A particle in a wavy disc with the harmonics 1, 4 and 5

A hard wall follows (ρ cos t, ρ sin t), with ρ = 1 + 0.15 cos t − 0.1 cos 4t − 0.05 cos 5t. Bound the lowest eigenvalue λ of the continuum −∇² inside.

Bounds, including those on the sums u and v, are rounded outwards (lower ones down, upper ones up). Percentages come from the printed bounds.

The area is 1.0175π, so Faber–Krahn gives λ ≥ 5.683. In polar coordinates, these two sums solve −∇²ψ = k²ψ exactly, for k = 2.4 and 2.49:

u = J₀(2.4r) + 0.34 J₁(2.4r) cos θ + 0.18 J₃(2.4r) cos 3θ − 1.9 J₄(2.4r) cos 4θ − 2.3 J₅(2.4r) cos 5θ + 3.7 J₆(2.4r) cos 6θ + 12 J₇(2.4r) cos 7θ − 230 J₈(2.4r) cos 8θ
v = J₀(2.49r) + 0.33 J₁(2.49r) cos θ + 0.02 J₂(2.49r) cos 2θ + 0.12 J₃(2.49r) cos 3θ − 1.7 J₄(2.49r) cos 4θ − 1.7 J₅(2.49r) cos 5θ + 2.8 J₆(2.49r) cos 6θ + 8.8 J₇(2.49r) cos 7θ − 170 J₈(2.49r) cos 8θ

Along the part of the wall that symmetry doesn't repeat, with each term rounded to four decimals and left out if that gives zero:

t | r | u on the wall | v on the wall
0° | 1.000 | 0.0025 + 0.1769 + 0.0357 − 0.1222 − 0.0374 + 0.0125 + 0.0071 − 0.0209 = 0.0542 | −0.0434 + 0.1649 + 0.0089 + 0.0258 − 0.1238 − 0.0326 + 0.0116 + 0.0067 − 0.0205 = −0.0024
15° | 1.082 | −0.0952 + 0.1549 + 0.0299 − 0.0795 − 0.0137 − 0.0031 + 0.0191 = 0.0124 | −0.1398 + 0.1413 + 0.0081 + 0.0215 − 0.0802 − 0.0119 − 0.0029 + 0.0186 = −0.0453
30° | 1.223 | −0.2375 + 0.1068 + 0.1174 + 0.0782 − 0.0375 − 0.0230 + 0.0482 = 0.0526 | −0.2752 + 0.0920 + 0.0049 + 0.1175 + 0.0675 − 0.0346 − 0.0214 + 0.0470 = −0.0023
45° | 1.241 | −0.2530 + 0.0834 − 0.0389 + 0.2457 + 0.0680 + 0.0207 − 0.1078 = 0.0181 | −0.2894 + 0.0710 − 0.0276 + 0.2455 + 0.0586 + 0.0192 − 0.1049 = −0.0276
60° | 1.100 | −0.1154 + 0.0781 − 0.0437 + 0.0839 − 0.0285 + 0.0211 + 0.0067 + 0.0216 = 0.0238 | −0.1594 + 0.0709 − 0.0047 − 0.0314 + 0.0845 − 0.0248 + 0.0195 + 0.0062 + 0.0211 = −0.0181
75° | 0.941 | 0.0788 + 0.0482 − 0.0219 − 0.0495 − 0.0273 − 0.0046 + 0.0065 = 0.0302 | 0.0331 + 0.0454 − 0.0073 − 0.0159 − 0.0503 − 0.0239 − 0.0043 + 0.0064 = −0.0168
90° | 0.900 | 0.1327 − 0.0849 − 0.0069 − 0.0093 = 0.0316 | 0.0877 − 0.0081 − 0.0864 − 0.0064 − 0.0091 = −0.0223
105° | 0.959 | 0.0541 − 0.0475 + 0.0230 − 0.0530 + 0.0299 + 0.0052 + 0.0076 = 0.0193 | 0.0082 − 0.0446 − 0.0074 + 0.0166 − 0.0538 + 0.0261 + 0.0049 + 0.0074 = −0.0426
120° | 1.000 | 0.0025 − 0.0884 + 0.0357 + 0.0611 + 0.0187 + 0.0125 − 0.0036 + 0.0104 = 0.0489 | −0.0434 − 0.0824 − 0.0044 + 0.0258 + 0.0619 + 0.0163 + 0.0116 − 0.0033 + 0.0102 = −0.0077
135° | 0.959 | 0.0552 − 0.1298 + 0.0229 + 0.1057 − 0.0218 − 0.0038 − 0.0151 = 0.0133 | 0.0094 − 0.1220 + 0.0166 + 0.1073 − 0.0190 − 0.0036 − 0.0148 = −0.0261
150° | 0.877 | 0.1642 − 0.1672 + 0.0387 − 0.0178 − 0.0059 + 0.0026 + 0.0038 = 0.0184 | 0.1197 − 0.1596 + 0.0039 + 0.0394 − 0.0155 − 0.0055 + 0.0024 + 0.0037 = −0.0115
165° | 0.818 | 0.2451 − 0.1901 − 0.0157 − 0.0302 + 0.0038 + 0.0005 + 0.0022 = 0.0156 | 0.2026 − 0.1830 + 0.0063 − 0.0114 − 0.0309 + 0.0034 + 0.0005 + 0.0022 = −0.0103
180° | 0.800 | 0.2702 − 0.1974 − 0.0210 − 0.0558 + 0.0134 + 0.0035 − 0.0016 − 0.0037 = 0.0076 | 0.2285 − 0.1905 + 0.0070 − 0.0153 − 0.0570 + 0.0117 + 0.0033 − 0.0015 − 0.0037 = −0.0175

A fine grid with a bound on the second derivative proves u ≥ 0.0075 and v ≤ −0.0019 on the whole wall. As v(0) = 1, a nodal domain of v lies inside, so λ ≤ 2.49² = 6.2001. If u were negative somewhere inside, that nodal domain would have the level 2.4², and so by Faber–Krahn an area of at least 1.004π. For r ≤ 0.15, |Jₘ(x)| ≤ (x/2)ᵐ/m! gives u ≥ J₀(0.36) − 0.062 > 0. The remaining area 0.995π is too small. So u is positive, and by Barta λ ≥ 2.4² = 5.76. Linear programs for the coefficients, which must leave a margin for the gaps in the grid, give:

highest order | lower | upper | gap/upper | time
0 | 3.66 | 9.04 | 60% | 0.1 s
1 | 4.64 | 7.30 | 36% | 0.2 s
2 | 4.64 | 7.19 | 35% | 0.3 s
4 | 5.61 | 6.36 | 12% | 0.5 s
7 | 5.73 | 6.28 | 8.8% | 0.7 s
11 | 5.90 | 6.11 | 3.4% | 1.1 s
17 | 5.975 | 6.034 | 0.98% | 1.5 s

The best lower bound, 5.975, beats Faber–Krahn by 5.1%.